Raising a lower bound with many small moment matrices: 6 electrons in 5 orbitals of [H₃C···H···SH]⁻ with H1 1.31 Å from C and 1.56 Å from S

The reacting complex [H₃C···H···SH]⁻, with H1 1.31 Å from C and 1.56 Å from S, in a straight line. Bond lengths in Å: C–H4 1.08. We keep 6 electrons in 5 localized RHF/cc-pVDZ orbitals, and freeze the other 22. Filled in the mean field: 1 = σ(C–H4), 2 = σ(H1–S), 3 = σ(H1–C). Empty: 4 = σ*(C–H1–S), 5 = σ*(C–H4).

Let a_p and b_p remove an up and a down electron from orbital p, and E_pq = a_p†a_q + b_p†b_q. Then H = Σ h_pq E_pq + ½ Σ (pq|rs) (E_pq E_rs − δ_qr E_ps) is defined by these rounded integrals, with h_pq = h_qp and (pq|rs) = (qp|rs) = (rs|pq). Any others are set to zero. That can drop small repulsion integrals, apart from their mean field, which we add to h. With that and the rounding, this H is only a model of the active space. Energies are in millihartree.
h11 = −2316, h22 = −1874, h33 = −2341, h44 = −1566, h55 = −1489, h12 = 22, h13 = −150, h14 = −69, h15 = −202, h23 = −188, h24 = 236, h25 = 7, h34 = −36, h35 = −52, h45 = −26
(11|11) = 679, (11|22) = 203, (11|33) = 406, (11|44) = 343, (11|55) = 623, (22|22) = 554, (22|33) = 323, (22|44) = 421, (22|55) = 207, (33|33) = 620, (33|44) = 546, (33|55) = 428, (44|44) = 589, (44|55) = 361, (55|55) = 625
(13|13) = 20, (14|14) = 12, (15|15) = 149, (23|23) = 17, (24|24) = 68, (34|34) = 128, (35|35) = 24, (45|45) = 14
(11|13) = 17, (11|14) = 9, (11|15) = −9, (11|23) = −14, (11|24) = −54, (11|25) = −7, (11|34) = 88, (11|35) = 28, (11|45) = 6, (22|12) = −7, (22|13) = 8, (22|14) = 10, (22|15) = 22, (22|23) = 34, (22|24) = 31, (22|25) = 6, (22|34) = −84, (22|45) = 6, (33|12) = −8, (33|13) = 27, (33|14) = 20, (33|15) = 92, (33|23) = 16, (33|24) = −100, (33|34) = 26, (33|35) = 6, (44|12) = −8, (44|13) = 18, (44|14) = 17, (44|15) = 74, (44|23) = 42, (44|24) = −89, (44|34) = −60, (55|13) = 12, (55|14) = 6, (55|23) = −15, (55|24) = −58, (55|25) = −5, (55|34) = 98, (55|35) = 18
(13|14) = 14, (13|15) = 9, (13|35) = 17, (13|45) = 13, (14|35) = 12, (14|45) = 11, (15|23) = −6, (15|24) = −16, (15|34) = 36, (15|35) = −7, (23|24) = −17, (23|34) = −41, (24|34) = 12, (35|45) = 16

E₀ is the lowest energy of this finite-basis H for 6 electrons with total spin 0. ⟨H⟩ is linear in the moments γ_pq = ⟨E_pq⟩ and Γ(pq|rs) = ⟨E_pq E_rs⟩ − δ_qr γ_ps, the spin-free one- and two-electron reduced density matrices (RDMs). As H is real, we can take the state to be real, with γ_pq = γ_qp and Γ(pq|rs) = Γ(rs|pq) = Γ(qp|sr). Minimizing ⟨H⟩ over all values of the moments that meet a chosen set of necessary conditions is a semidefinite program, and gives a lower bound (the variational 2-RDM method, or bootstrap).

Our operators are the excitations E_pq, the triplet excitations M_pq = √6 b_p†a_q, the singlet pairs S_pq = b_q a_p + b_p a_q, the triplet pairs T_pq = √6 a_q a_p, the hole pairs S† and T†, and c_p = √2 a_p and c†. The square roots only clear fractions. Averaging a state over all directions of its spin leaves γ and Γ unchanged, so we always do so, for trial states too. Then γ and Γ determine the averages of our operators' products. Normal ordering gives
⟨E_pq†E_rs⟩ = δ_pr γ_qs + Γ(qp|rs)
⟨M_pq†M_rs⟩ = 3δ_pr γ_qs − Γ(qp|rs) − 2Γ(qs|rp)
⟨S_pq†S_rs⟩ = Γ(pr|qs) + Γ(ps|qr)

The N-representability conditions that we impose are:
- Sum rules, two for the number of electrons and one for the total spin: Σ γ_pp = 6, Σ_r Γ(pq|rr) = 5γ_pq and Σ_r Γ(pr|rq) = −γ_pq.
- Box bounds: 0 ≤ γ_pp ≤ 2, 0 ≤ Γ(pp|qq) ≤ 4, and any other γ is within ±1 and Γ within ±2.
- ⟨A†A⟩ ≥ 0 for each single operator A above.
- The square O†O has ⟨O†O⟩ ≥ 0 for every real combination O of the operators in a chosen basis, so that their moment matrix ⟨A†B⟩ is positive semidefinite. It has a block for each type of operator, and the constant 1 counts as type E. Complete blocks give the P (S, T), Q (S†, T†) and G (E, M) conditions.

This H is small enough to diagonalize, so we do that first. To make a trial state, we take the main kets of the exact lowest state, and optimize and round their amplitudes. This trial state, which we don't normalize, gives an upper bound. In its kets, pq creates the singlet pair a_p†b_q† + a_q†b_p†, and pp creates a_p†b_p†.
ψ = 200|11 22 33⟩ − 17|22 33 55⟩ − 16|11 22 44⟩ − 7|11 33 44⟩ − 4|15 22 34⟩ − 2|11 22 34⟩ − 2|11 22 55⟩ − 2|13 22 55⟩ − 2|14 22 35⟩ + 2|15 24 33⟩ + 2|22 44 55⟩
Its energy is U ≈ −7583.605, and its correlation energy, counted from its first ket, is 29. The orbitals hold 1.98, 2.00, 1.99, 0.02 and 0.02 electrons, each rounded separately. By the gap we mean U minus the lower bound, and by a gain or loss a rise or fall of the lower bound. We also solve with complete blocks beforehand, and use that bound and E₀ to judge our progress and decide when to stop.

We start with these operators in the basis:
Complete blocks: S†, T†
The bound is then −7692.1.

Small matrices are cheaper than large ones, so instead of enlarging that basis we now choose small sets of operators of one type, and require each set's own moment matrix to be positive semidefinite. Sets may overlap. A step can start a new set, extend one, or merge two, and its cost is the number of new entries below the diagonal. At each step we look for moves that would rule out the current minimizer, and shortlist them by cheap estimates that use ψ. We try each candidate by solving again, and keep the one that gains most for its cost. Those that we show or work through are picked afterwards: the best of each sort of move, and a random sample of the others. Choices are made before rounding, and ties or very near ties are broken arbitrarily. Gains, losses and computed bounds follow from the rounded gaps, so a very small gain or loss shows as zero. Moments, matrix entries, weights and other diagnostics are each rounded from unrounded values, so they can disagree in the last digits, or show as zero when small. Numbers are computed in floating point unless they are called proved. Proved bounds are rounded outwards, and the windows between them come from the printed numbers, as do percentages. By the minimizer we mean the optimal moments, taken near their analytic centre if they aren't unique.

The dual solution is a certificate: it writes ⟨H⟩ as the bound plus nonnegative terms, such as weighted squares. A term's slack is its value in ψ, so the slacks add up to the gap and show where the bound, or ψ, falls short. In a tight certificate, an operator's square can therefore have a large weight only if the operator nearly annihilates ψ. A certificate's split into squares isn't unique, so squares that we quote in different places can come from different splits.

Step 1. The gap is 108.5. We try 20 candidates, and show 6.
Slack in each block or other part of the certificate, leaving out any that rounds to zero: box bounds 2, single operators 3, S† 91, T† 13.
Terms with most slack, taking at most one from each block: the square of S35† + 0.47 S14† + 0.33 S45† − 0.31 S34† + … with weight 134 has 41; the square of T13† − 0.61 T12† − 0.17 T45† − 0.15 T15† + … with weight 70 has 10.
The off-diagonal moments that lower the minimizer's energy most, relative to ψ, are Γ(34|55) = −0.23 (0.00 in ψ; coefficient 196 in ⟨H⟩, counting every term with this moment), Γ(34|44) = 0.24 (0.00 in ψ; coefficient −120 in ⟨H⟩), Γ(45|45) = −1.87 (0.00 in ψ; coefficient 14 in ⟨H⟩) and Γ(15|34) = −0.41 (−0.06 in ψ; coefficient 72 in ⟨H⟩).
candidate | a violated O | ⟨O†O⟩ | in ψ | cost | gain
start {E34, E44} | E34 − E44 | −0.32 | 0.044 | 1 | 28.4
start {E35, E45} | E45 + 0.9 E35 | −0.26 | 0.017 | 1 | 25.6
start {E35, E54} | E54 + 0.9 E35 | −0.31 | 0.018 | 1 | 11.5
start {M45, M54} | M45 − M54 | −11 | 0.1 | 1 | 23.0
start {M54, M55} | M54 − 0.9 M55 | −1.0 | 0.05 | 1 | 0.2
start {S34, S44} | S44 − 0.9 S34 | −0.81 | 0.029 | 1 | 39.6
We start {S34, S44}.

Step 2. The gap is 68.9. We try 21 candidates, and show 7.
Terms with most slack: the square of S33† + 0.85 S11† + 0.46 S44† + 0.42 S55† + … with weight 27 has 27; the square of T13† − 0.65 T12† − 0.17 T45† − 0.16 T25† + … with weight 71 has 10.
candidate | a violated O | ⟨O†O⟩ | in ψ | cost | gain
add S55 to {S34, S44} | S44 + S55 | −7.6 | 0.07 | 2 | 20.3
start {E25, E45} | E45 + 0.9 E25 | −0.13 | 0.017 | 1 | 2.3
start {E45, E54} | E45 + E54 | −3.8 | 0.04 | 1 | 18.8
start {E45, E54, E55} | E45 + E54 + 0.6 E55 | −5.4 | 0.05 | 3 | 19.6
start {M45, M54} | M45 − M54 | −12 | 0.1 | 1 | 19.1
start {M45, M55} | M45 − M55 | −4.0 | 0.05 | 1 | 1.1
start {M54, M55} | M54 − M55 | −4.0 | 0.05 | 1 | 1.1
We start {M45, M54}.

Step 3. The gap is 49.8. We try 26 candidates, and show 7.
Slack by part: M 2, S 2, S† 32, T† 14.
Terms with most slack: the square of S14† + 0.48 S13† + 0.46 S35† + 0.29 S25† + … with weight 123 has 16; the square of T13† − 0.64 T12† − 0.23 T35† − 0.17 T45† + … with weight 68 has 10.
candidate | a violated O | ⟨O†O⟩ | in ψ | cost | gain
add M14 to {M45, M54} | M54 − 0.9 M14 | −0.57 | 0.052 | 2 | 7.9
start {E15, E43} | E15 + 0.2 E43 | −0.053 | 0.073 | 1 | 2.0
start {E15, E44} | E15 + 0.9 E44 | −0.10 | 0.044 | 1 | 2.0
start {M24, M44} | M24 + 0.9 M44 | −0.30 | 0.012 | 1 | 1.6
start {M44, M45} | M44 + M45 | −2.9 | 0.05 | 1 | 0.8
start {S14, S45} | S14 + S45 | −0.37 | 0.019 | 1 | 9.8
start {S45, S55} | S45 + S55 | −1.9 | 0.03 | 1 | 0.7
We start {S14, S45}.

Step 4. The gap is 40.0. We try 20 candidates, and show 5.
Off the diagonal, the energy is lowered most by Γ(15|34) = −0.44 (−0.06 in ψ; coefficient 72 in ⟨H⟩), γ15 = 0.05 (0.00 in ψ; coefficient −404 in ⟨H⟩) and Γ(15|15) = −0.28 (−0.17 in ψ; coefficient 149 in ⟨H⟩).
The minimizer has Γ(45|55) = −0.87 (0.00 in ψ; coefficient 0 in ⟨H⟩), γ44 = 0.05, γ45 = 0.00, γ55 = 0.04, Γ(45|54) = −0.03 and Γ(55|55) = 0.03. For O = E54 + E55,
⟨O†O⟩ = [γ44 + Γ(45|54)] + [γ55 + Γ(55|55)] + 2[γ45 + Γ(45|55)] = 0.02 + 0.07 − 1.74 = −1.65, against 0.05 in ψ.
candidate | a violated O | ⟨O†O⟩ | in ψ | cost | gain
add M55 to {M45, M54} | M45 − M55 | −5.2 | 0.05 | 2 | 0.7
start {E15, E43, E51} | E15 + 0.2 E43 + 0.1 E51 | −0.10 | 0.059 | 3 | 9.2
start {E45, E55} | E45 + E55 | −1.7 | 0.05 | 1 | 0.7
start {E54, E55} | E54 + E55 | −1.7 | 0.05 | 1 | 0.7
start {M24, M44} | M24 + M44 | −0.38 | 0.013 | 1 | 1.7
We start {E15, E43, E51}.

Step 5. The gap is 30.8. We try 26 candidates, and show 7.
Slack by part: single operators 0.2, E 2.2, M 2.6, S 2.7, S† 17.0, T† 6.1.
Terms with most slack: the square of S33† − 0.57 S24† + 0.55 S15† + 0.51 S22† + … with weight 61 has 8; the square of T12† + 0.26 T25† + 0.19 T15† − 0.16 T13† + … with weight 75 has 4.0.
The minimizer has Γ(24|44) = 0.10 (0.00 in ψ; coefficient −178 in ⟨H⟩), Γ(22|44) = 0.06, Γ(24|42) = −0.03 and Γ(44|44) = 0.02. For O = S24 − S44,
⟨O†O⟩ = [Γ(22|44) + Γ(24|42)] + 2Γ(44|44) − 4Γ(24|44) = 0.03 + 0.04 − 0.40 = −0.33, against 0.045 in ψ.
candidate | a violated O | ⟨O†O⟩ | in ψ | cost | gain
add E34 to {E15, E43, E51} | E34 + 0.9 E15 + 0.2 E43 + 0.2 E51 | −0.14 | 0.036 | 3 | 3.1
add M25 to {M45, M54} | M25 − M45 | −0.53 | 0.046 | 2 | 3.3
add M55 to {M45, M54} | M54 − M55 | −1.8 | 0.05 | 2 | 0.2
add S24 to {S34, S44} | S24 − S44 | −0.33 | 0.045 | 2 | 3.2
start {M24, M44} | M24 + 0.9 M44 | −0.43 | 0.012 | 1 | 2.6
start {M25, M45} | M25 − M45 | −0.53 | 0.046 | 1 | 3.2
start {M35, M45} | M45 − 0.7 M35 | −0.085 | 0.048 | 1 | 2.3
We start {M25, M45}.

Step 6. The gap is 27.58. We try 26 candidates, and show 7.
candidate | a violated O | ⟨O†O⟩ | in ψ | cost | gain
add M35 to {M45, M54} | M54 − 0.9 M35 | −0.49 | 0.051 | 2 | 3.08
add S55 to {S34, S44} | S34 + S55 | −0.36 | 0.036 | 2 | 1.69
start {E24, E51} | E24 − 0.1 E51 | −0.022 | 0.015 | 1 | 1.62
start {M34, M54} | M54 + 0.8 M34 | −0.24 | 0.072 | 1 | 1.34
start {M35, M55} | M35 − 0.9 M55 | −0.26 | 0.008 | 1 | 1.04
start {M45, M55} | M45 − M55 | −2.7 | 0.05 | 1 | 0.14
start {S45, S55} | S45 + S55 | −1.7 | 0.03 | 1 | 0.13
We start {E24, E51}.

Step 7. The gap is 25.96. We try 26 candidates, and show 6.
Off the diagonal, the energy is lowered most by γ24 = −0.033 (0.000 in ψ; coefficient 472 in ⟨H⟩), Γ(34|34) = −0.26 (−0.16 in ψ; coefficient 128 in ⟨H⟩), γ15 = 0.027 (0.001 in ψ; coefficient −404 in ⟨H⟩) and Γ(22|34) = 0.02 (−0.04 in ψ; coefficient −168 in ⟨H⟩).
The minimizer has Γ(35|45) = −0.10 (0.00 in ψ; coefficient 32 in ⟨H⟩), Γ(33|44) = 0.03, Γ(34|43) = −0.01 and Γ(55|55) = 0.01. For O = S34 + S55,
⟨O†O⟩ = [Γ(33|44) + Γ(34|43)] + 2Γ(55|55) + 4Γ(35|45) = 0.02 + 0.02 − 0.40 = −0.36, against 0.036 in ψ.
candidate | a violated O | ⟨O†O⟩ | in ψ | cost | gain
merge {E15, E43, E51} and {E24, E51} | E24 − 0.9 E15 − 0.2 E51 | −0.056 | 0.028 | 2 | 2.37
add S33 to {S34, S44} | S44 + 0.1 S33 | −0.034 | 0.0065 | 2 | 3.84
start {M35, M45} | M45 − 0.7 M35 | −0.082 | 0.048 | 1 | 1.62
start {M44, M45} | M45 + 0.9 M44 | −1.3 | 0.05 | 1 | 0.04
start {M45, M55} | M45 − M55 | −1.5 | 0.05 | 1 | 0.04
start {S34, S55} | S34 + S55 | −0.36 | 0.036 | 1 | 1.29
We add S33 to {S34, S44}.

Step 8. The gap is 22.12. We try 20 candidates, and show 8.
Terms with most slack: the square of S22† + 0.81 S33† + 0.69 S15† + 0.43 S11† + … with weight 50 has 6; the square of E15 + 0.11 E51 + 0.07 E43 with weight 317 has 2.0; the square of T14† − 0.66 T35† − 0.36 T15† + 0.36 T34† + … with weight 20 has 1.9.
candidate | a violated O | ⟨O†O⟩ | in ψ | cost | gain
add M44 to {M45, M54} | M44 + M54 | −4.7 | 0.05 | 2 | 0.66
add M55 to {M45, M54} | M54 − M55 | −4.7 | 0.05 | 2 | 0.68
start {E35, E55} | E35 + 0.8 E55 | −0.11 | 0.021 | 1 | 1.74
start {M35, M44} | M35 + M44 | −0.34 | 0.009 | 1 | 1.37
start {M44, M54} | M44 + M54 | −4.7 | 0.05 | 1 | 0.66
start {M54, M55} | M54 − M55 | −4.7 | 0.05 | 1 | 0.68
start {S34, S55} | S34 + S55 | −0.29 | 0.036 | 1 | 1.37
start {S35, S55} | S35 + S55 | −0.30 | 0.045 | 1 | 1.72
We start {E35, E55}.

Step 9. The gap is 20.38. We try 20 candidates, and show 7.
The minimizer has Γ(44|45) = −0.042 (0.00 in ψ; coefficient 0 in ⟨H⟩), Γ(44|55) = 0.04 (0.00 in ψ), γ44 = 0.04, γ45 = 0.007, γ55 = 0.031, Γ(44|44) = 0.03 and Γ(45|54) = 0.00. For O = M45 − 0.9 M44,
⟨O†O⟩ = [3γ55 − 2Γ(44|55) − Γ(45|54)] + 0.81[3γ44 − 3Γ(44|44)] − 1.8[3γ45 − 3Γ(44|45)] = 0.01 + 0.02 − 0.26 = −0.23, against 0.053 in ψ.
candidate | a violated O | ⟨O†O⟩ | in ψ | cost | gain
merge {E15, E43, E51} and {E24, E51} | E24 − 0.8 E15 − 0.2 E51 | −0.048 | 0.031 | 2 | 1.71
add E42 to {E15, E43, E51} | E15 − 0.1 E42 + 0.1 E43 + 0.1 E51 | −0.018 | 0.023 | 3 | 3.44
add M14 to {M45, M54} | M45 − 0.9 M14 | −0.54 | 0.048 | 2 | 0.88
add S15 to {S33, S34, S44} | S15 + 0.9 S44 | −0.34 | 0.028 | 3 | 0.99
start {M14, M45} | M45 − 0.9 M14 | −0.54 | 0.048 | 1 | 0.86
start {M44, M45} | M45 − 0.9 M44 | −0.23 | 0.053 | 1 | 0.00
start {S34, S55} | S34 + S55 | −0.22 | 0.036 | 1 | 0.83
We add E42 to {E15, E43, E51}.

Step 10. The gap is 16.94. We try 20 candidates, and show 6.
Off the diagonal, the energy is lowered most by Γ(15|15) = −0.21 (−0.17 in ψ; coefficient 149 in ⟨H⟩), γ15 = 0.017 (0.001 in ψ; coefficient −404 in ⟨H⟩), Γ(34|34) = −0.21 (−0.16 in ψ; coefficient 128 in ⟨H⟩) and Γ(15|34) = −0.14 (−0.06 in ψ; coefficient 72 in ⟨H⟩).
The minimizer has Γ(35|45) = −0.067 (0.00 in ψ; coefficient 32 in ⟨H⟩), Γ(11|11) = 1.97, Γ(13|14) = 0.01, Γ(15|15) = −0.21, Γ(33|44) = 0.02, Γ(34|43) = −0.01 and Γ(55|55) = 0.01. For O = S55 + 0.9 S34 + 0.1 S11,
⟨O†O⟩ = 2Γ(55|55) + 0.81[Γ(33|44) + Γ(34|43)] + 0.02Γ(11|11) + 3.6Γ(35|45) + 0.4Γ(15|15) + 0.36Γ(13|14) = 0.02 + 0.01 + 0.04 − 0.24 − 0.08 + 0.00 = −0.25, against 0.007 in ψ.
candidate | a violated O | ⟨O†O⟩ | in ψ | cost | gain
merge {E24, E51} and {E15, E42, E43, E51} | E24 − 0.9 E15 + 0.1 E42 − 0.1 E43 − 0.1 E51 | −0.054 | 0.016 | 3 | 0.86
add E34 to {E15, E42, E43, E51} | E34 + 0.9 E15 + 0.2 E43 + 0.2 E51 | −0.10 | 0.036 | 4 | 2.99
add S15 to {S33, S34, S44} | S15 + 0.9 S44 | −0.36 | 0.028 | 3 | 0.99
add S55 to {S33, S34, S44} | S34 + S55 | −0.23 | 0.036 | 3 | 1.05
start {S11, S34, S55} | S55 + 0.9 S34 + 0.1 S11 | −0.25 | 0.007 | 3 | 1.56
start {S34, S55} | S34 + S55 | −0.23 | 0.036 | 1 | 0.88
We start {S34, S55}.

Step 11. The gap is 16.06. We try 21 candidates, and show 9.
Slack by part: single operators 0.2, E 2.4, M 0.6, S 2.4, S† 8.1, T† 2.4.
Terms with most slack: the square of S22† + 0.89 S33† + 0.77 S15† − 0.51 S34† + … with weight 49 has 4.3; the square of E15 + 0.11 E51 + 0.07 E43 − 0.05 E42 with weight 319 has 2.2; the square of T14† − 0.94 T35† − 0.46 T15† + 0.43 T34† + … with weight 15 has 1.8.
The minimizer has Γ(15|54) = 0.06 (0.00 in ψ; coefficient 0 in ⟨H⟩), Γ(14|55) = 0.06 (0.00 in ψ; coefficient 12 in ⟨H⟩), Γ(11|55) = 0.01, Γ(15|51) = 0.01, Γ(44|55) = 0.03 and Γ(45|54) = 0.00. For O = S15 − 0.9 S45,
⟨O†O⟩ = [Γ(11|55) + Γ(15|51)] + 0.81[Γ(44|55) + Γ(45|54)] − 1.8[Γ(14|55) + Γ(15|54)] = 0.020 + 0.024 − 0.216 = −0.172, against 0.005 in ψ.
candidate | a violated O | ⟨O†O⟩ | in ψ | cost | gain
merge {E24, E51} and {E15, E42, E43, E51} | E24 − 0.9 E15 + 0.1 E42 − 0.1 E43 − 0.1 E51 | −0.057 | 0.016 | 3 | 0.95
add E34 to {E15, E42, E43, E51} | E34 + 0.9 E15 + 0.2 E43 + 0.2 E51 | −0.11 | 0.036 | 4 | 3.33
add M14 to {M25, M45} | M14 − M45 | −0.62 | 0.049 | 2 | 0.85
add S15 to {S14, S45} | S15 − 0.9 S45 | −0.17 | 0.005 | 2 | 0.51
start {M14, M44} | M44 − 0.9 M14 | −0.24 | 0.008 | 1 | 0.28
start {M14, M45} | M14 − M45 | −0.62 | 0.049 | 1 | 0.77
start {M15, M45} | M45 + 0.9 M15 | −0.25 | 0.082 | 1 | 0.34
start {M44, M54} | M44 − M54 | −0.35 | 0.052 | 1 | 0.01
start {S15, S45} | S15 − 0.9 S45 | −0.17 | 0.005 | 1 | 0.30
We add E34 to {E15, E42, E43, E51}.

Step 12. The gap is 12.73. We try 25 candidates, and show 5.
candidate | a violated O | ⟨O†O⟩ | in ψ | cost | gain
add E13 to {E35, E55} | E35 − 0.6 E13 + 0.5 E55 | −0.012 | 0.012 | 2 | 0.45
add M55 to {M45, M54} | M45 − M55 | −0.73 | 0.047 | 2 | 0.01
add S22 to {S33, S34, S44} | S44 + 0.1 S33 + 0.06 S22 | −0.011 | 0.0045 | 3 | 1.23
start {M14, M45} | M45 − 0.9 M14 | −0.45 | 0.048 | 1 | 0.60
start {M44, M54} | M44 + M54 | −0.73 | 0.052 | 1 | 0.01
We start {M14, M45}.

Step 13. The gap is 12.13. We try 20 candidates, and show 8.
candidate | a violated O | ⟨O†O⟩ | in ψ | cost | gain
add M15 to {M25, M45} | M45 + 0.9 M15 | −0.24 | 0.082 | 2 | 1.18
start {E44, E45} | E44 − E45 | −1.6 | 0.05 | 1 | 0.42
start {E44, E54} | E44 − E54 | −1.6 | 0.05 | 1 | 0.42
start {M15, M45} | M45 + 0.9 M15 | −0.24 | 0.082 | 1 | 0.97
start {M44, M54} | M44 + M54 | −5.0 | 0.05 | 1 | 0.45
start {M45, M55} | M45 − M55 | −5.0 | 0.05 | 1 | 0.45
start {S44, S45} | S44 − S45 | −3.3 | 0.03 | 1 | 0.44
start {S45, S55} | S45 + S55 | −3.3 | 0.03 | 1 | 0.44
We start {M15, M45}.

Steps 14 to 32, showing only what we keep:
step | gap | choice | cost | gain
14 | 11.16 | start {M44, M45} | 1 | 0.65
15 | 10.51 | add S22 to {S33, S34, S44} | 3 | 1.08
16 | 9.43 | start {M11, M33} | 1 | 0.26
17 | 9.17 | start {S35, S55} | 1 | 0.37
18 | 8.80 | add S11 to {S35, S55} | 2 | 0.48
19 | 8.32 | add S13 to {S14, S45} | 2 | 0.51
20 | 7.81 | merge {M25, M45} and {M15, M45} | 1 | 0.25
21 | 7.56 | merge {S34, S55} and {S11, S35, S55} | 2 | 0.23
22 | 7.33 | add E42 to {E24, E51} | 2 | 0.25
23 | 7.08 | start {M25, M44} | 1 | 0.13
24 | 6.95 | start {M23, M33} | 1 | 0.08
25 | 6.87 | merge {M45, M54} and {M14, M45} | 1 | 0.08
26 | 6.79 | add S15 to {S11, S34, S35, S55} | 4 | 0.30
27 | 6.49 | start {M11, M55} | 1 | 0.33
28 | 6.16 | merge {M11, M33} and {M23, M33} | 1 | 0.11
29 | 6.05 | add M13 to {M11, M55} | 2 | 0.15
30 | 5.90 | start {S15, S45} | 1 | 0.09
31 | 5.81 | start {M44, M55} | 1 | 0.04
32 | 5.77 | add S15 to {S22, S33, S34, S44} | 4 | 0.14

We stop here to keep the program small. We end with 14 sets and 53 entries, for which the bound is −7589.24 and the gap is 5.63:
set | loss if removed
E35, E55 | 0.00
E15, E34, E42, E43, E51 | 19.32
E24, E42, E51 | 0.51
M44, M45 | 0.22
M15, M25, M45 | 2.76
M25, M44 | 0.20
M14, M45, M54 | 20.53
M11, M23, M33 | 0.56
M11, M13, M55 | 0.63
M44, M55 | 0.04
S13, S14, S45 | 0.00
S11, S15, S34, S35, S55 | 2.90
S15, S45 | 0.08
S15, S22, S33, S34, S44 | 47.3
Merging all the sets of each type would take 138 entries and leave a gap of 4.65.

Completing every block, which gives all of P, Q and G, would leave a gap of 1.260. Adding the T1 and T2 conditions as well, ⟨O†O + OO†⟩ ≥ 0 for every cubic O, would leave 0.265.

The sum-of-squares certificate for the conditions that we chose, rounded to rational numbers and verified in exact arithmetic, proves E₀ ≥ −7589.24. These are some of its main squares:
weight | operator | slack
335 | E15 + 0.18 E34 + 0.1 E51 + 0.05 E43 + … | 0.3
222 | S33† + 0.2 S23† − 0.17 S34† + 0.1 S44† + … | 0.4
191 | S22† + 0.31 S24† + 0.15 S23† + 0.04 S44† + … | 0.1
170 | S11† − 0.25 S15† + 0.09 S55† + 0.04 S34† + … | 0.2
98 | S44 − 0.82 S34 + 0.07 S33 + 0.06 S15 + … | 0.4
44 | S55 − 0.88 S15 + 0.19 S35 + 0.18 S34 + … | 0.2
To see why E15 and E51 go together, note that E15|22 33 55⟩ = E51|11 22 33⟩. These kets have amplitudes −17 and 200 in ψ, so they cancel in E15 + 0.085 E51. Its square averages to 0.0028 in ψ, against 0.017 for E15 alone.
Note that S33†|11 22 44⟩ = S44†|11 22 33⟩. These kets have amplitudes −16 and 200 in ψ, so they cancel in S33† + 0.08 S44†. Its square averages to 0.00044 in ψ, against 0.026 for S33† alone.
Note that S22†|11 33 44⟩ = S44†|11 22 33⟩. These kets have amplitudes −7 and 200 in ψ, so they cancel in S22† + 0.035 S44†. Its square averages to 0.000036 in ψ, against 0.0048 for S22† alone.

With the trial state, we have proved −7589.24 ≤ E₀ ≤ −7583.60, a window of 5.64, or 19% of ψ's correlation energy. Our earlier diagonalization gave E₀ ≈ −7583.87, so the lower bound is off by 5.37 and the upper by 0.27.